Two-sided bounds on the two lowest singlet M = 0⁻ levels of charges −1, −1, +3/2 with masses 1, 1, ∞ in a plane

Particles 1, 2 and 3 have charges −1, −1, +3/2 and masses 1, 1, ∞, and move in a continuous plane, with 1/r potentials. The first two are identical, with spin ½. With ħ = 1,
H = p₁²/2 + p₂²/2 − 1.5/r₁ − 1.5/r₂ + 1/r₁₂,
where r₁ and r₂ are measured from particle 3.
The singlet M = 0⁻ sector has angular momentum 0, odd parity under reflection and symmetry in the positions of 1 and 2. It has no s orbitals, so its continuum starts at E∞ = −0.5, the 2p energy of the pair (1, 3). Enclose its lowest levels E₁ ≤ E₂, relative to the binding energies Bₖ = E∞ − Eₖ.

Bounds and the final ranges are rounded outwards (lower ends down, upper ends up). Gaps, shortfalls and percentages in the text come from the printed numbers, unless stated otherwise.

Dropping the repulsion. Removing the positive term 1/r₁₂ lowers every level and leaves the hydrogenic energies −1.125/(n₁ − ½)² − 1.125/(n₂ − ½)², of which those with both particles above 2p lie in the continuum. So E₁ ≥ −0.68000 (2p3p), E₂ ≥ −0.59184 (2p4p), E₃ ≥ −0.55556 (2p5p) and E₄ ≥ −0.53720 (2p6p). These products are symmetrized and coupled to M = 0⁻. The radial functions begin 2p ∝ r exp(−r), 3p ∝ r(1 − 0.4r) exp(−0.6r), 4p ∝ r(1 − (4/7)r + (3/49)r²) exp(−(3/7)r), 5p ∝ r(1 − (2/3)r + (1/9)r² − 0.00494r³) exp(−(1/3)r) and 6p ∝ r(1 − (8/11)r + 0.149r² − 0.0108r³ + 2.46e-4r⁴) exp(−(3/11)r).

Bazley's projection. Part of the repulsion can be put back: summed over the lowest j of these states, Cauchy–Schwarz gives 1/r₁₂ ≥ Σ |m⟩(D⁻¹)ₘₙ⟨n| with Dₘₙ = ⟨m|r₁₂|n⟩. For 2p3p, 2p4p, 2p5p and 2p6p,
D ≈ [6.45, −1.70, −0.685, −0.407; −1.70, 12.2, −3.27, −1.31; −0.685, −3.27, 20.1, −5.25; −0.407, −1.31, −5.25, 30.1],
D⁻¹ ≈ [0.164, 0.0264, 0.0113, 0.00532; 0.0264, 0.0912, 0.0177, 0.00741; 0.0113, 0.0177, 0.0558, 0.0107; 0.00532, 0.00741, 0.0107, 0.0355],
whose diagonal keeps 93%, 90%, 87% and 80% of their mean repulsions 0.177, 0.101, 0.0645 and 0.0444. Adding such a matrix, unrounded, to the j energies and diagonalizing gives the bounds below, for some of the j tried. States left out keep their energies, and are named in brackets where they set a bound.
j | up to | E₁ ≥ | E₂ ≥ | E₃ ≥
1 | 2p3p | −0.59184 (2p4p) | −0.55556 (2p5p) | −0.53720 (2p6p)
2 | 2p4p | −0.55556 (2p5p) | −0.53720 (2p6p) | −0.53615
3 | 2p5p | −0.53720 (2p6p) | −0.53618 | −0.52663 (2p7p)
4 | 2p6p | −0.53618 | −0.52663 (2p7p) | −0.52000 (2p8p)
6 | 2p8p | −0.53618 | −0.51558 (2p9p) | −0.51499
7 | 2p9p | −0.53618 | −0.51499 | −0.51247 (2p10p)

Temple and Lehmann. Take the bound on E₃ as ρ = −0.51247. No level lies between E₂ and ρ, so (H − E₂)(H + 0.51247) ≥ 0. Any ψ with ⟨H⟩ < −0.51247 and variance σ² then gives E₂ ≥ ⟨H⟩ − σ²/(−0.51247 − ⟨H⟩). Temple's bound uses the second Rayleigh–Ritz function, and Lehmann's the function that maximizes the right-hand side, among
ψ = AP(Ω) exp(−r₁ − 0.24r₂) + AP(Ω − 2) exp(−1.2r₁ − 1.2r₂) + (1 ↔ 2),
where A = x₁y₂ − y₁x₂, and each P(n) is any polynomial of degree n in r₁, r₂, r₁₂ (absent for n < 0). For φ = A exp(−r₁ − 0.24r₂), with θᵢ the angle at particle i,
Hφ/φ ≈ −0.5288 − 1.14/r₂ + 1/r₁₂,
[H, r₁₂]φ/φ ≈ −3/r₁₂ + cos θ₁ + 0.24 cos θ₂,
so a factor 1 + (1/3)r₁₂ cancels φ's pole at r₁₂ = 0. In ψ the exchange term adds a node there, which changes that factor to 1 + 0.2r₁₂. The table gives the Ritz upper bound, that function's variance, the two lower bounds, and the gap from Lehmann to Ritz.
Ω | terms | Ritz | σ² | Temple | Lehmann | gap/B₂ | seconds
1 | 4 | −0.485 | 0.0102 | – | – | – | 0.1
2 | 10 | −0.51353 | 1.11e-4 | −0.62 | −0.536 | 1.5 | 0.2
3 | 21 | −0.51447 | 3.62e-5 | −0.533 | −0.5163 | 0.13 | 0.3
4 | 38 | −0.51460 | 4.30e-6 | −0.5167 | −0.51478 | 0.012 | 0.5
5 | 63 | −0.514610 | 3.92e-7 | −0.51480 | −0.514626 | 0.0011 | 0.8
7 | 142 | −0.51461098 | 1.372e-9 | −0.51461163 | −0.51461110 | 8.2e-6 | 2
9 | 270 | −0.51461098568 | 7.67e-12 | −0.5146109893 | −0.5146109876 | 1.3e-7 | 7
Up to Ω = 1 the Ritz value exceeds −0.51247, so no lower bound is given. Interval arithmetic certifies −0.5146109876 ≤ E₂ ≤ −0.51461098568, and the upper bound gives the scale B₂ ≈ 0.01461.

A certificate of 9 terms:
ψ = (1 − 0.8r₂ − 0.2r₁₂ + 0.045r₂² + 0.016r₁r₂ − 0.018r₁r₁₂ + 0.0087r₁₂² + 0.000088r₁r₂r₁₂ + 0.00013r₂⁴) A exp(−r₁ − 0.24r₂) + (1 ↔ 2)
has ⟨H⟩ ≈ −0.51455 and σ² ≈ 9.98e-6. Subtracting 9.98e-6/0.00208 gives E₂ ≥ −0.5194, which is 0.33 B₂ short of the upper bound. Refitting without each term in turn, with unrounded coefficients, multiplies the shortfall by 1.6, 2.3, 2.9, 1.5, 1.3, 1.4, 2.8, 1.0, 4.6. With so few terms the bound is still weaker than Bazley's −0.51499.

Where the slack in E₂ is. By quadrature, each range of the larger distance holds these shares of the Ritz function's probability and variance:
max(r₁, r₂) | probability at Ω = 5 | σ² at Ω = 2 | σ² at Ω = 5
below 0.8 | < 0.1% | 0.8% | 16.5%
0.8 to 4 | 0.4% | 47.7% | 65.6%
4 to 30 | 71.9% | 48.2% | 15.2%
30 to 60 | 27.7% | 3.3% | 2.4%
above 60 | < 0.1% | < 0.1% | 0.3%

Level 1. The lower bound on E₂, rounded down, now serves as ρ = −0.5147, with
ψ = AP(Ω) exp(−r₁ − 0.34r₂) + AP(Ω − 2) exp(−1.2r₁ − 1.2r₂) + (1 ↔ 2). Its first term has Hφ/φ ≈ −0.5578 − 0.99/r₂ + 1/r₁₂.
Ω | terms | Ritz | σ² | Temple | Lehmann | gap/B₁ | seconds
0 | 1 | −0.510 | 0.00966 | – | – | – | 0.05
1 | 4 | −0.53425 | 1.42e-4 | −0.5416 | −0.5389 | 0.13 | 0.07
2 | 10 | −0.534614 | 1.31e-5 | −0.53528 | −0.53486 | 0.0071 | 0.1
3 | 21 | −0.534639 | 2.33e-6 | −0.53476 | −0.534683 | 0.0013 | 0.2
5 | 63 | −0.53464076 | 3.78e-8 | −0.5346427 | −0.53464162 | 2.5e-5 | 0.7
7 | 142 | −0.5346407678 | 3.54e-10 | −0.534640786 | −0.534640779 | 3.2e-7 | 2
9 | 270 | −0.53464076784 | 9.05e-12 | −0.53464076830 | −0.53464076815 | 8.9e-9 | 6
Up to Ω = 0 the Ritz value exceeds −0.5147, so no lower bound is given. So −0.53464076815 ≤ E₁ ≤ −0.53464076784, and the upper bound gives the scale B₁ ≈ 0.03464.

A certificate of 8 terms:
ψ = (1 − 0.863r₂ − 0.247r₁ − 0.187r₁₂ + 0.115r₁r₂ − 0.0726r₁r₁₂ − 0.00342r₂³ − 0.00165r₁r₂²) A exp(−r₁ − 0.34r₂) + (1 ↔ 2)
has ⟨H⟩ ≈ −0.534560 and σ² ≈ 8.13e-6. Subtracting 8.13e-6/0.01986 gives E₁ ≥ −0.53497, which is 0.0095 B₁ short of the upper bound. Refitted without each term in turn, the shortfall grows by factors of 2.5, 9.8, 1.8, 12, 3.9, 8.1, 3.7, 1.3.

What mattered for E₁. With the space at Ω = 5 restricted in one way at a time, the unrounded bounds lie this far from the unrounded Ritz value at Ω = 9, in units of B₁:
restriction | terms | Ritz above | Lehmann below
full space | 63 | 1.7e-7 | 2.4e-5
without exp(−1.2r₁ − 1.2r₂) | 56 | 1.9e-6 | 1.2e-4
no r₁₂ in P | 25 | 0.017 | 0.10
even powers of r₁₂ in P | 39 | 3.6e-4 | 0.017
P linear in r₁₂ | 42 | 3.8e-5 | 0.0022
P quadratic in r₁₂ | 53 | 4.8e-7 | 6.2e-5
exact cusps for each exponential | 42 | 8.6e-5 | 0.0015

Lehmann's bound on E₁ at Ω = 5, with other proved values of ρ, each rounded down, and its shortfall from the upper bound −0.53464076784:
level that ρ bounds, and how | ρ | E₁ ≥ | shortfall/B₁
E₂, Bazley, j = 4 | −0.52663 | −0.53464294 | 6.3e-5
E₂, Bazley, j = 7 | −0.515 | −0.53464163 | 2.5e-5
E₂, as above | −0.5147 | −0.53464162 | 2.5e-5

Bazley's slack. At j = 7, with an eigenvector of about 0.788 2p3p − 0.613 2p4p + 0.055 2p5p − 0.0081 2p6p + …, the bound E₁ ≥ −0.53618 falls short of the best upper bound by 0.044 B₁. By the unrounded bounds, adding the single state 3p4p recovers 0.41% of the shortfall and 3d4d 32%. These gains needn't add, and these states together recover 32%.

What follows. Far out, the outer particle feels −0.5/r, so B = 0.125/ν² defines an effective quantum number ν. The last 3 columns show how far each lower bound falls short of the best upper one, divided by that level's scale.
k | Bₖ | ν | no repulsion | Bazley | Lehmann
1 | 0.03464076784 to 0.03464076815 | 1.899 to 1.900 | 4.2 | 0.044 | 8.9e-9
2 | 0.01461098568 to 0.01461098760 | 2.924 to 2.925 | 5.3 | 0.026 | 1.3e-7